N-representability conditions along a potential curve: starting from 7 electrons in 7 orbitals of the radical [CH2]C(C)[SiH3]

We compare three geometries.
A. The radical C₃H₉Si (SMILES [CH2]C(C)[SiH3], with its heavy atoms numbered from the left). Bond lengths in Å: C2–Si 1.94; C1–H5 1.07; C2–H7 1.09.
B. The radical C₃H₉Si, with its C2–H7 bond stretched from 1.09 to 1.25 Å. Bond lengths in Å: C2–Si 1.94; C1–H5 1.07.
C. The radical C₃H₉Si, with its C2–H7 bond stretched from 1.09 to 1.80 Å. Bond lengths in Å: C2–Si 1.94; C1–H5 1.07.

We keep 7 electrons in 7 atom-centred combinations of ROHF/6-31G* orbitals of the doublet, and freeze the other 34. They are 1 = sp(C1→H5), 2 = s(H5), 3 = sp(C2→H7), 4 = s(H7), 5 = sp(C2→Si), 6 = sp(Si→C2), 7 = p(C1).

H = Σ h_pq E_pq + ½ Σ (pq|rs)(E_pq E_rs − δ_qr E_ps), where E_pq = a_p†a_q + b_p†b_q, and a and b annihilate up and down electrons. Our bounds are for this finite model, defined by these rounded integrals, with h_pq = h_qp, (pq|rs) = (qp|rs) = (rs|pq) and all others zero. Repulsion integrals under 6 were replaced by their mean field. All energies are in millihartree. H leaves out the nuclear repulsion and the frozen electrons' energy, which change with the geometry, so only the gaps can be compared between geometries. Each integral is given at A/B/C.
h11 = −2575/−2563/−2540, h22 = −2067/−2061/−2037, h33 = −2721/−2648/−2437, h44 = −2163/−2100/−1853, h55 = −2675/−2637/−2537, h66 = −1791/−1778/−1727, h77 = −2359/−2348/−2302, h12 = −451/−451/−448, h13 = −50/−51/−52, h14 = 21/18/19, h15 = 9/7/1, h16 = −6/−6/−5, h17 = 11/11/11, h23 = 24/22/9, h24 = −25/−23/−17, h25 = 2/3/5, h26 = −15/−16/−16, h27 = −3/−3/−2, h34 = −415/−315/−123, h35 = −104/−97/−64, h36 = −56/−47/−20, h37 = −33/−42/−55, h45 = −42/−39/−11, h46 = −53/−44/−28, h47 = 13/14/10, h56 = −327/−332/−355, h57 = 95/93/92, h67 = 31/32/31
(11|11) = 818/818/818, (11|22) = 507/507/507, (11|33) = 300/298/295, (11|44) = 233/224/196, (11|55) = 287/286/283, (11|66) = 207/207/206, (11|77) = 572/572/573, (22|22) = 819/820/822, (22|33) = 226/225/223, (22|44) = 204/200/183, (22|55) = 214/213/212, (22|66) = 172/172/171, (22|77) = 367/367/366, (33|33) = 804/770/670, (33|44) = 495/452/338, (33|55) = 620/606/575, (33|66) = 306/303/294, (33|77) = 297/296/294, (44|44) = 807/765/645, (44|55) = 364/337/269, (44|66) = 232/222/193, (44|77) = 226/217/190, (55|55) = 727/731/739, (55|66) = 381/382/381, (55|77) = 294/293/290, (66|66) = 461/460/455, (66|77) = 219/219/219, (77|77) = 541/541/543
(12|12) = 14/14/14, (17|17) = 62/62/62, (34|34) = 15/13/10, (35|35) = 61/58/55, (36|36) = 0/0/6, (56|56) = 20/20/20
(11|13) = −8/−9/−11, (11|35) = −11/−10/−9, (11|56) = 0/0/7, (11|57) = 0/0/−6, (22|12) = 22/22/22, (22|13) = 0/0/−6, (33|13) = −12/−11/−6, (33|34) = 0/−6/−18, (33|35) = 25/27/25, (33|36) = 16/17/15, (33|37) = −11/−11/−9, (33|45) = 9/8/0, (33|56) = 0/0/6, (44|13) = −7/−6/0, (44|34) = 24/13/0, (44|35) = 20/22/21, (44|36) = 13/14/13, (44|37) = −6/0/0, (44|45) = −12/−7/0, (44|56) = 6/7/8, (55|23) = 0/0/6, (55|34) = −21/−23/−26, (55|35) = 28/25/10, (55|36) = 6/0/0, (55|45) = 18/15/0, (55|56) = 21/23/29, (55|57) = 0/0/6, (66|17) = −11/−11/−11, (66|35) = 16/13/0, (66|36) = −6/−9/−14, (66|45) = 9/7/0, (66|46) = 0/−6/−9, (66|56) = 38/38/36, (77|12) = −8/−8/−8, (77|34) = 0/0/−6, (77|35) = −14/−14/−13, (77|56) = 6/6/8, (77|57) = −8/−8/−8, (77|67) = −6/−6/0
(34|35) = 6/6/0, (35|56) = 6/0/0

We want one set of conditions that bounds the energy E of the lowest doublet well at all three geometries. Which are needed where? The variational 2-RDM (two-electron reduced density matrix) lower bound, or bootstrap, is a semidefinite program. Its unknowns are the one- and two-body moments (expectation values), and it minimizes ⟨H⟩ under conditions that the true state meets. The moments that it finds, the minimizer, need not be those of any state. They can be taken real, and averaged over spin rotations. For an open shell, averaging over rotations makes the program smaller but the bound weaker. We start with the sum rules ⟨N⟩ = 7, ⟨E_pq N⟩ = 7⟨E_pq⟩ and ⟨S²⟩ = ¾, and with ⟨O†O⟩ ≥ 0 for every O that removes two electrons (the P condition), adds two (Q) or moves one (G). At each step we try further conditions, going on to larger ones, up to a limit, if none gains much. We shortlist them by their results, and from that list keep the cheapest that lowers the largest gap at least two thirds as much as the best.

For orbital 1, say, α1 = a1†a1, β1 = b1†b1, α1′ = 1 − α1, n1 = E11, q1 = n1 − 1, and S1 is its spin. Numbers are computed in floating point unless they are called proved. Proved bounds are rounded outwards. Unproved energies and gains can be off by 1 in their last digit, as we round them so that they add up. Working uses the printed numbers, an expectation value given without working uses the unrounded moments, and a 0 may be a small number rounded.

The upper bounds come from trial states. Their main configurations are given as the number of electrons in each orbital, with their weights rounded down.
At A, the lowest doublet eigenvector is at −11645.215, with 1111111 17.6%, 1111201 10.8%, 2011111 8.1%, 1120111 7.8%, 2011201 4.7%, 1102111 4.7%.
At B, the lowest doublet eigenvector is at −11380.785, with 1111111 18.3%, 1111201 11.4%, 2011111 8.5%, 1120111 6.7%, 2011201 5.0%, 0211111 4.8%.
At C, the lowest doublet eigenvector is at −10709.596, with 1111111 20.5%, 1111201 12.8%, 2011111 9.5%, 2011201 5.7%, 0211111 5.3%, 1102111 4.7%.

Step 1. P, Q and G leave gaps of 4.800, 5.373 and 8.424.

We look at A. We show a few of the moments, rounded, in units of 10⁻⁴. We mostly pick ones that differ a lot from the trial state's, or that a test below depends on.
moment | meaning | trial state | minimizer
q1q7 | excess electrons in sp(C1→H5) times excess electrons in p(C1) | 6 | −54
S1·S7 | spin correlation of sp(C1→H5) and p(C1) | 301 | 442
S2·S7 | spin correlation of s(H5) and p(C1) | −325 | −444
S5·S7 | spin correlation of sp(C2→Si) and p(C1) | −227 | −381
S6·S7 | spin correlation of sp(Si→C2) and p(C1) | 210 | 309
E73 | an electron from sp(C2→H7) to p(C1) | 912 | 1000
E75 | an electron from sp(C2→Si) to p(C1) | −2013 | −2139
Against the trial state, the minimizer changes the terms of H that move no electrons by −6.54. Among the others, it saves most on moving an electron from sp(C2→Si) to p(C1) (−2.25), then an electron from sp(C2→H7) to p(C1) (−0.83).

To find the numbered tests, we scan thousands of simple inequalities at the minimizer, and pick a few that it breaks, favouring short ones with a large estimated gain.

Erdahl's T1 condition is ⟨O†O + OO†⟩ ≥ 0 for any sum O of products of three annihilators. The three-body terms cancel.
(1) This tests the spins and occupations of sp(C1→H5), s(H5) and p(C1) with the T1 operators u = a1a2b7 and v = a1b2a7, writing (u,v) for ⟨u†v + vu†⟩.
(u,u) = ⟨α1α2β7 + α1′α2′β7′⟩ = ⟨1 − α1 − α2 − β7 + α1α2 + α1β7 + α2β7⟩ = 10000 − 5522 − 4476 − 5204 + 7 + 2702 + 2498 = 5
(v,v) = ⟨α1β2α7 + α1′β2′α7′⟩ = ⟨1 − α1 − β2 − α7 + α1β2 + α1α7 + β2α7⟩ = 10000 − 5522 − 4476 − 5204 + 2911 + 2997 + 2498 = 3204
(u,v) = ⟨−a2†b7†b2a7⟩ = −296
For O = 12u + v, (O,O) = 144(5) + 3204 + 24(−296) = −3180, which is impossible. The trial state gives 1130.

We look at B.
moment | meaning | trial state | minimizer
q1q7 | excess electrons in sp(C1→H5) times excess electrons in p(C1) | 4 | −54
S1·S7 | spin correlation of sp(C1→H5) and p(C1) | 300 | 443
S5·S7 | spin correlation of sp(C2→Si) and p(C1) | −205 | −339
E73 | an electron from sp(C2→H7) to p(C1) | 1110 | 1245
E75 | an electron from sp(C2→Si) to p(C1) | −1948 | −2071
Against the trial state, the minimizer changes the terms of H that move no electrons by −7.14. Among the others, it saves most on moving an electron from sp(C2→Si) to p(C1) (−2.15), then an electron from sp(C2→H7) to p(C1) (−1.36).

(2) This tests the spins and occupations of sp(C1→H5), s(H5) and p(C1) with the T1 operators u = a1a2b7, v = b1a2a7 and w = a1a3b7.
(u,u) = ⟨α1α2β7 + α1′α2′β7′⟩ = ⟨1 − α1 − α2 − β7 + α1α2 + α1β7 + α2β7⟩ = 8
(v,v) = ⟨β1α2α7 + β1′α2′α7′⟩ = ⟨1 − β1 − α2 − α7 + β1α2 + β1α7 + α2α7⟩ = 2613
(w,w) = ⟨α1α3β7 + α1′α3′β7′⟩ = ⟨1 − α1 − α3 − β7 + α1α3 + α1β7 + α3β7⟩ = 2356
(u,v) = ⟨−a1†b7†b1a7⟩ = 295
(u,w) = ⟨−a3†a2 + a3†a2α1 + a3†a2β7⟩ = −97
(v,w) = 0
For O = 20u − 2v + w, (O,O) = 400(8) + 4(2613) + 2356 − 80(295) + 40(−97) − 4(0) = −11472, which is impossible. The trial state gives 1941.

We look at C.
moment | meaning | trial state | minimizer
q1q7 | excess electrons in sp(C1→H5) times excess electrons in p(C1) | −24 | −93
S1·S7 | spin correlation of sp(C1→H5) and p(C1) | 295 | 453
S3·S7 | spin correlation of sp(C2→H7) and p(C1) | −646 | −898
S4·S7 | spin correlation of s(H7) and p(C1) | 560 | 774
E73 | an electron from sp(C2→H7) to p(C1) | 2147 | 2487
Against the trial state, the minimizer changes the terms of H that move no electrons by −10.25. Among the others, it saves most on moving an electron from sp(C2→H7) to p(C1) (−4.13), then an electron from sp(C2→Si) to p(C1) (−2.35).

(3) This tests the spins and occupations of sp(C1→H5), s(H5) and p(C1) with the T1 operators u = a1a2b7, v = a1b2a7 and w = a2a7b7.
(u,u) = ⟨α1α2β7 + α1′α2′β7′⟩ = ⟨1 − α1 − α2 − β7 + α1α2 + α1β7 + α2β7⟩ = 15
(v,v) = ⟨α1β2α7 + α1′β2′α7′⟩ = ⟨1 − α1 − β2 − α7 + α1β2 + α1α7 + β2α7⟩ = 3216
(w,w) = ⟨α2α7β7 + α2′α7′β7′⟩ = ⟨1 − α2 − α7 − β7 + α2α7 + α2β7 + α7β7⟩ = 422
(u,v) = ⟨−a2†b7†b2a7⟩ = −314
(u,w) = ⟨a7†a1 − a7†a1α2 − a7†a1β7⟩ = −49
(v,w) = ⟨−a2†b7†b2a1⟩ = 66
For O = 11u + v + w, (O,O) = 121(15) + 3216 + 422 + 22(−314) + 22(−49) + 2(66) = −2401, which is impossible. The trial state gives 1295.

T2 is like T1, but for products of a creator followed by two annihilators. T2′ extends T2 by letting each of its two squares add its own single annihilators, on any of the same orbitals, to O. Braces limit O to some orbitals. Three sets in braces give the orbitals for each of O's three factors. Doublet or quartet limits O to that spin. We can ask that a few orbitals have a positive reduced density matrix, with only the electron numbers and spins that the other orbitals can complete. Its higher moments are new unknowns, shared with any other condition on those orbitals.
A condition's cost is its number of Lagrange multipliers: one for an equation or inequality, and r(r + 1)/2 for each spin block with r rows, which makes 3724 for P, Q and G. Its gain is the rise in the bound when we add it and solve again.
To search for good orbitals for a type of condition, we estimate the gains of many choices at one geometry, solve with up to three of the most promising, and list the best at that geometry. Other candidates may just take the orbitals of a numbered test. In all we solve with 19 conditions, and list 10.
condition | cost | gain at A | gain at B | gain at C | largest gap
(1) with any coefficients | 3 | 0.511 | 0.451 | 0.214 | 8.210
T1 on {1}{7}{2,3} | 13 | 1.162 | 1.164 | 1.213 | 7.211
T1 on {1,2,7} | 37 | 0.676 | 0.609 | 0.455 | 7.969
T2′ on {1,2} | 81 | 0.000 | 0.000 | 0.000 | 8.424
quartet T2 on {5,6,7}†{3,5,6}{4,5,6} | 171 | 0.078 | 0.133 | 0.142 | 8.282
(3) for every choice of orbitals | 210 | 0.508 | 0.485 | 0.397 | 8.027
density matrices of {1,2,7} and {3,4,7} | 210 | 1.317 | 1.351 | 1.660 | 6.764
T2′ on {1,2,7} | 606 | 1.037 | 0.958 | 0.751 | 7.673
T1 on {1,2,4,6,7} | 875 | 1.781 | 1.689 | 1.311 | 7.113
T1 on {3,4,5,6,7} | 875 | 0.945 | 1.218 | 2.817 | 5.607
We keep T1 on {3,4,5,6,7}, and the gaps become 3.855, 4.155 and 5.607.

Step 2. The largest gap is at C.
moment | meaning | trial state | minimizer
q1q7 | excess electrons in sp(C1→H5) times excess electrons in p(C1) | −24 | −91
S1·S7 | spin correlation of sp(C1→H5) and p(C1) | 295 | 458
S2·S7 | spin correlation of s(H5) and p(C1) | −322 | −449
E31 | an electron from sp(C1→H5) to sp(C2→H7) | 659 | 791
E73 | an electron from sp(C2→H7) to p(C1) | 2147 | 2298

(4) This tests the amplitude for moving an electron from sp(C1→H5) to s(H7) with the T1 operators u = a1a2b7, v = a1b2a7 and w = a2a4b7.
(u,u) = ⟨α1α2β7 + α1′α2′β7′⟩ = ⟨1 − α1 − α2 − β7 + α1α2 + α1β7 + α2β7⟩ = 10
(v,v) = ⟨α1β2α7 + α1′β2′α7′⟩ = ⟨1 − α1 − β2 − α7 + α1β2 + α1α7 + β2α7⟩ = 3216
(w,w) = ⟨α2α4β7 + α2′α4′β7′⟩ = ⟨1 − α2 − α4 − β7 + α2α4 + α2β7 + α4β7⟩ = 2334
(u,v) = ⟨−a2†b7†b2a7⟩ = −299
(u,w) = ⟨a4†a1 − a4†a1α2 − a4†a1β7⟩ = −125
(v,w) = 0
For O = 20u + 2v + w, (O,O) = 400(10) + 4(3216) + 2334 + 80(−299) + 40(−125) + 4(0) = −9722, which is impossible. The trial state gives 3401. Mixing in 9722/13123 ≈ 74% of the trial state would repair it, so alone it can close at most that much of the gap.

We solve with 16 conditions, and list 7.
condition | cost | gain at A | gain at B | gain at C | largest gap
(4) alone | 1 | 0.824 | 0.861 | 0.781 | 4.826
T1 on {2}{7}{1,4} | 13 | 1.146 | 1.140 | 0.805 | 4.802
T2′ on {1,2} | 81 | 0.000 | 0.000 | 0.000 | 5.607
T2′ on {1,2,7} | 606 | 1.076 | 1.035 | 0.824 | 4.783
quartet T1 | 630 | 0.392 | 0.416 | 0.587 | 5.020
T1 on {1}{1,2,3,4,7}{2,3,4,5,6,7} | 846 | 1.997 | 2.049 | 2.267 | 3.340
T1 on {1,2,3,6,7} | 875 | 1.931 | 1.960 | 1.985 | 3.622
We keep T1 on {1}{1,2,3,4,7}{2,3,4,5,6,7}, and the gaps become 1.858, 2.106 and 3.340.

Step 3. The largest gap is at C.
moment | meaning | trial state | minimizer
S2·S7 | spin correlation of s(H5) and p(C1) | −322 | −373
S3·S7 | spin correlation of sp(C2→H7) and p(C1) | −646 | −759
S4·S7 | spin correlation of s(H7) and p(C1) | 560 | 628
E31 | an electron from sp(C1→H5) to sp(C2→H7) | 659 | 776
E73 | an electron from sp(C2→H7) to p(C1) | 2147 | 2284

We solve with 34 conditions, and list 12. From a long list like this one we also drop some at random, but never the best of all at that geometry.
condition | cost | gain at A | gain at B | gain at C | largest gap
quartet T1 on {1,3,4,5,6,7} | 210 | 0.165 | 0.168 | 0.230 | 3.110
T1 on {1,3,4,7} | 220 | 0.017 | 0.014 | 0.040 | 3.300
density matrices of {1,2,3}, {1,2,4} and {1,2,5} | 315 | 0.000 | 0.000 | 0.002 | 3.338
T1 on {6,7}{4,6,7}{2,3,5,6,7} | 520 | 0.182 | 0.183 | 0.193 | 3.147
quartet T2 on {3,4,5,7}†{1,3,4,7}{2,3,4,7} | 820 | 0.043 | 0.047 | 0.090 | 3.250
T1 on {1,3,4,5,7} | 875 | 0.122 | 0.117 | 0.156 | 3.184
density matrix of {3,5,6,7} | 943 | 0.261 | 0.292 | 0.440 | 2.900
T2′ on {1,3,4,5,7}†{1,7}{2,3} | 1588 | 0.035 | 0.050 | 0.158 | 3.182
T1 on {3,4,7}{3,4,5,6}{1,3,5,6,7} | 1901 | 0.629 | 0.670 | 0.859 | 2.481
quartet T2 on {3,4,7}†{1,3,4,5,6,7}{2,3,4,5,6,7} | 2016 | 0.221 | 0.281 | 0.509 | 2.831
T1 on {1,3,4,5,6,7} | 2695 | 0.745 | 0.795 | 1.020 | 2.320
T2′ on {1,4,7}†{1,3,5,7}{2,3,4,7} | 5436 | 0.206 | 0.260 | 0.477 | 2.863
We keep T1 on {3,4,7}{3,4,5,6}{1,3,5,6,7}, and the gaps become 1.229, 1.436 and 2.481.

Step 4. The largest gap is at C.
moment | meaning | trial state | minimizer
S2·S7 | spin correlation of s(H5) and p(C1) | −322 | −367
S3·S6 | spin correlation of sp(C2→H7) and sp(Si→C2) | −189 | −231
S3·S7 | spin correlation of sp(C2→H7) and p(C1) | −646 | −700
E73 | an electron from sp(C2→H7) to p(C1) | 2147 | 2235
E75 | an electron from sp(C2→Si) to p(C1) | −1843 | −1893

We solve with 14 conditions, and list 9.
condition | cost | gain at A | gain at B | gain at C | largest gap
quartet T1 | 630 | 0.076 | 0.079 | 0.114 | 2.367
quartet T2 on {1,2,3,4,7} | 1275 | 0.012 | 0.020 | 0.123 | 2.358
T1 on {1,2,4,5,6,7} | 2695 | 0.135 | 0.141 | 0.140 | 2.341
T1 on {1,2,3,4,6,7} | 2695 | 0.115 | 0.130 | 0.230 | 2.251
T1 on {1,2,4,6,7}{1,2,4,6,7}{2,3,4,5,6,7} | 4560 | 0.277 | 0.282 | 0.415 | 2.066
T1 on {2,3,6}{1,4,5,6,7}{1,2,3,4,5,7} | 4591 | 0.266 | 0.288 | 0.455 | 2.026
all of T1 | 6958 | 0.392 | 0.430 | 0.707 | 1.774
T2′ on {3,4,5,6,7} | 10455 | 0.193 | 0.232 | 0.433 | 2.048
quartet T2 | 10878 | 0.425 | 0.471 | 0.735 | 1.746
We keep all of T1, and the gaps become 0.837, 1.006 and 1.774.

Step 5. The largest gap is at C.
moment | meaning | trial state | minimizer
S3·S5 | spin correlation of sp(C2→H7) and sp(C2→Si) | 156 | 190
S3·S6 | spin correlation of sp(C2→H7) and sp(Si→C2) | −189 | −228
S4·S5 | spin correlation of s(H7) and sp(C2→Si) | −167 | −202
E73 | an electron from sp(C2→H7) to p(C1) | 2147 | 2208
E75 | an electron from sp(C2→Si) to p(C1) | −1843 | −1882

We solve with 6 conditions, and list 4.
condition | cost | gain at A | gain at B | gain at C | largest gap
quartet T1 | 630 | 0.000 | 0.000 | 0.000 | 1.774
T2′ on {3,5,6,7} | 2928 | 0.018 | 0.032 | 0.097 | 1.677
quartet T2 on {2,3,4,5,6,7} | 4095 | 0.122 | 0.120 | 0.128 | 1.646
quartet T2 | 10878 | 0.195 | 0.218 | 0.305 | 1.469
We keep quartet T2, and the gaps become 0.642, 0.788 and 1.469.

Step 6. The largest gap is at C.
moment | meaning | trial state | minimizer
S1·S3 | spin correlation of sp(C1→H5) and sp(C2→H7) | −54 | −86
S2·S3 | spin correlation of s(H5) and sp(C2→H7) | 41 | 76
S2·S4 | spin correlation of s(H5) and s(H7) | −59 | −84
E73 | an electron from sp(C2→H7) to p(C1) | 2147 | 2197
E75 | an electron from sp(C2→Si) to p(C1) | −1843 | −1882

condition | cost | gain at A | gain at B | gain at C | largest gap
density matrices of {1,2,3,7} and {3,5,6,7} | 1886 | 0.084 | 0.104 | 0.269 | 1.200
T2′ on {2,3,5,6,7} | 10455 | 0.096 | 0.102 | 0.140 | 1.329
T2′ on {1,3,4,5,7} | 10455 | 0.050 | 0.068 | 0.133 | 1.336
We keep the density matrices of {1,2,3,7} and {3,5,6,7}, and the gaps become 0.558, 0.684 and 1.200.

The non-parallelity error, the largest gap less the smallest, has gone from 3.624 to 0.642. For comparison, P, Q and G would leave 0.837, 1.006 and 1.774 with all of T1 at a cost of 6958, or 0.061, 0.082 and 0.212 with all of T2′ at a cost of 74781.

For the member of the multiplet with Sz = S, which S₊ annihilates, instead of the average over rotations, P, Q and G alone would cost 10675 and leave an energy gap of 1.716 at A, 2.000 at B and 3.402 at C.

For the conditions that we kept, the Lagrange multipliers write H as a constant plus terms with nonnegative expectation values (a sum-of-squares certificate, too long to print). Rounding them and the trial states, checking in exact arithmetic and rounding the result outwards proves −11645.774 ≤ E(A) ≤ −11645.215, −11381.470 ≤ E(B) ≤ −11380.785 and −10710.797 ≤ E(C) ≤ −10709.596.
Evaluating the certificate in the trial state shows where the remaining gap at C is, rounded so as to add up: 0.054 in P, 0.045 in Q, 0.452 in G, 0.414 in all of T1, 0.097 in quartet T2 and 0.138 in the density matrices of {1,2,3,7} and {3,5,6,7}. The other conditions have under 0.001 each.